Temple's bound for an excited level of LiH₄⁶⁺ as a square pyramid

Nuclei 1–4 (charge 1) are at height z = 0, 1.75 from the z axis, at azimuths 0°, 90°, 180° and 270°; nucleus 5 (charge 3) is at (0,0,2). They are held fixed. An electron in ℝ³, at distances r₁, …, r₅ from them, has H = −½Δ − 1/r₁ − 1/r₂ − 1/r₃ − 1/r₄ − 3/r₅ in atomic units. We enclose the lowest level E that transforms like x²−y² under C₄v, about the centroid, from a trial function's mean ⟨H⟩ and variance σ².

Bounds are rounded outwards (lower ones down, upper ones up), and gaps come from the printed numbers. Each basis's ⟨H⟩ and Eckart's numerator are rounded up, and ρ and Eckart's denominator down.

The point group C₄v makes the sites within {1–4} equivalent. The distances, which the sums use unrounded, are
site | to 1 | to 2 | to 3 | to 4 | to 5 | others' charge/distance, summed
1 | 0 | 2.47 | 3.5 | 2.47 | 2.66 | 2.22
5 | 2.66 | 2.66 | 2.66 | 2.66 | 0 | 1.51

All trial functions below have E's symmetry. If ρ is at most the next level of that symmetry, then ⟨(H−E)(H−ρ)⟩ ≥ 0, so E ≥ ⟨H⟩ − σ²/(ρ − ⟨H⟩) once ⟨H⟩ < ρ. Birman–Schwinger with N Sturmian shells on each of the 5 sites and a bounded tail certifies these floors under the first three such levels:
N | lowest | second | third | time
2 | −4.49 | −3.12 | −3.10 | 30 ms
4 | −2.53 | −1.78 | −1.50 | 30 ms
6 | −2.31 | −1.55 | −1.27 | 40 ms
8 | −2.27 | −1.52 | −1.25 | 70 ms
12 | −2.26 | −1.51 | −1.25 | 0.5 s
18 | −2.252 | −1.508 | −1.240 | 7.3 s
So take ρ = −1.51.

As a first trial function u, add up
6e^(−0.25rᵢ²) + 10e^(−1.2rᵢ²) + 3e^(−8rᵢ²) for i = 1,3, and its negative for i = 2,4.
With T = −½Δ and V = T − H, normalized u has ⟨T⟩ = 1.271, ⟨V⟩ = 3.449, ‖Tu‖² = 3.053, 2⟨Tu,Vu⟩ = 11.763 and ⟨V²⟩ = 13.915. So ⟨H⟩ is in [−2.179, −2.178] and σ² = ‖Hu‖² − ⟨H⟩² ≈ 3.053 − 11.763 + 13.915 − 4.747, from unrounded integrals, is at most 0.458, which gives E ≥ −2.179 − 0.458/0.668 ≥ −2.87.

Now give each site Gaussians with exponents 0.025×2.5ʲ, j = 0–32 for s, 0–16 for p, 0–7 for d and 2–5 for f, and keep their combinations of that symmetry; the interval integrals take 7.3 s. Temple uses the Ritz vector, and Lehmann's bound is Temple's maximized over the basis, which grows in j or in angular momentum, whichever gives the smaller σ². The split is the percentage of σ² within 0.08 of a site, from 0.08 to 0.8, and beyond 0.8 (uncertified).
basis | size | ⟨H⟩ | σ² ≤ | split | Temple | Lehmann | its gap/(−E)
s, j≤4 | 5 | −2.162 | 0.713 | 40/48/12 | −3.26 | −2.94 | 35%
s, j≤7 | 8 | −2.195 | 0.353 | 74/12/14 | −2.72 | −2.60 | 18%
s, j≤11 | 12 | −2.196 | 0.114 | 49/9/42 | −2.37 | −2.35 | 6.8%
s, j≤16 | 17 | −2.1966 | 0.0642 | 9/17/74 | −2.291 | −2.285 | 3.9%
sp, j≤16 | 51 | −2.2381 | 0.0310 | 18/11/71 | −2.281 | −2.268 | 1.3%
spd, j≤16 | 83 | −2.24869 | 0.00844 | 62/9/29 | −2.2602 | −2.2581 | 0.42%
spd, j≤21 | 88 | −2.24869 | 0.00387 | 17/19/64 | −2.2540 | −2.2526 | 0.17%
spdf, j≤21 | 108 | −2.249105 | 0.000766 | 67/9/24 | −2.25015 | −2.25001 | 0.040%
spdf, j≤26 | 113 | −2.249105 | 0.000316 | 20/21/59 | −2.24954 | −2.24943 | 0.014%
spdf, j≤32 | 119 | −2.249105 | 0.000268 | 5/25/70 | −2.24947 | −2.24937 | 0.012%
In the last row Temple's bound is 0.000268/0.739 ≈ 0.00036 under ⟨H⟩, and beats the Sturmian floor −2.252.

Raising the top exponent from 15 to 596 divides σ² by 3.1 and lifts Temple's bound by 0.35, while the unrounded ⟨H⟩ moves by 0.0009. In the row sp, j≤16, Lehmann's vector cuts Temple's error, measured from −2.249105, 1.7-fold although only 96% of it is the wanted state; 4% is the last row's second Ritz state, at −1.51.

Leaving out some of the 119 functions moves the two unrounded bounds as follows:
left out | ⟨H⟩ rises by | Lehmann falls by
j>11 | 3.0×10⁻⁶ | 0.014
exponents up to 0.0625 | 2.1×10⁻⁶ | 9.8×10⁻⁶
p | 0.0048 | 0.014
d | 0.0049 | 0.0047
f | 0.00041 | 0.0024
those on {1–4} | 0.29 | 0.23
those on {5} | 0.0011 | 0.0023

The second level's floor from N = 2, −3.12, is under E itself and can't serve as ρ. With ρ = −1.78 from N = 4, Temple's last gap would be 0.00057 in place of 0.00036. Lehmann's method with two levels under ρ = −1.24 gives E ≥ −2.24926. Its floor for the second level of this symmetry, with the second Ritz value, puts that level in [−1.50729, −1.50658], which is [0.74181, 0.74268] above E. By Eckart's inequality, at most (⟨H⟩ − E)/(ρ − E) ≤ 0.00016/0.739 ≤ 0.00022 of the last Ritz vector's squared norm lies outside the true state. Altogether −2.24926 ≤ E ≤ −2.249105.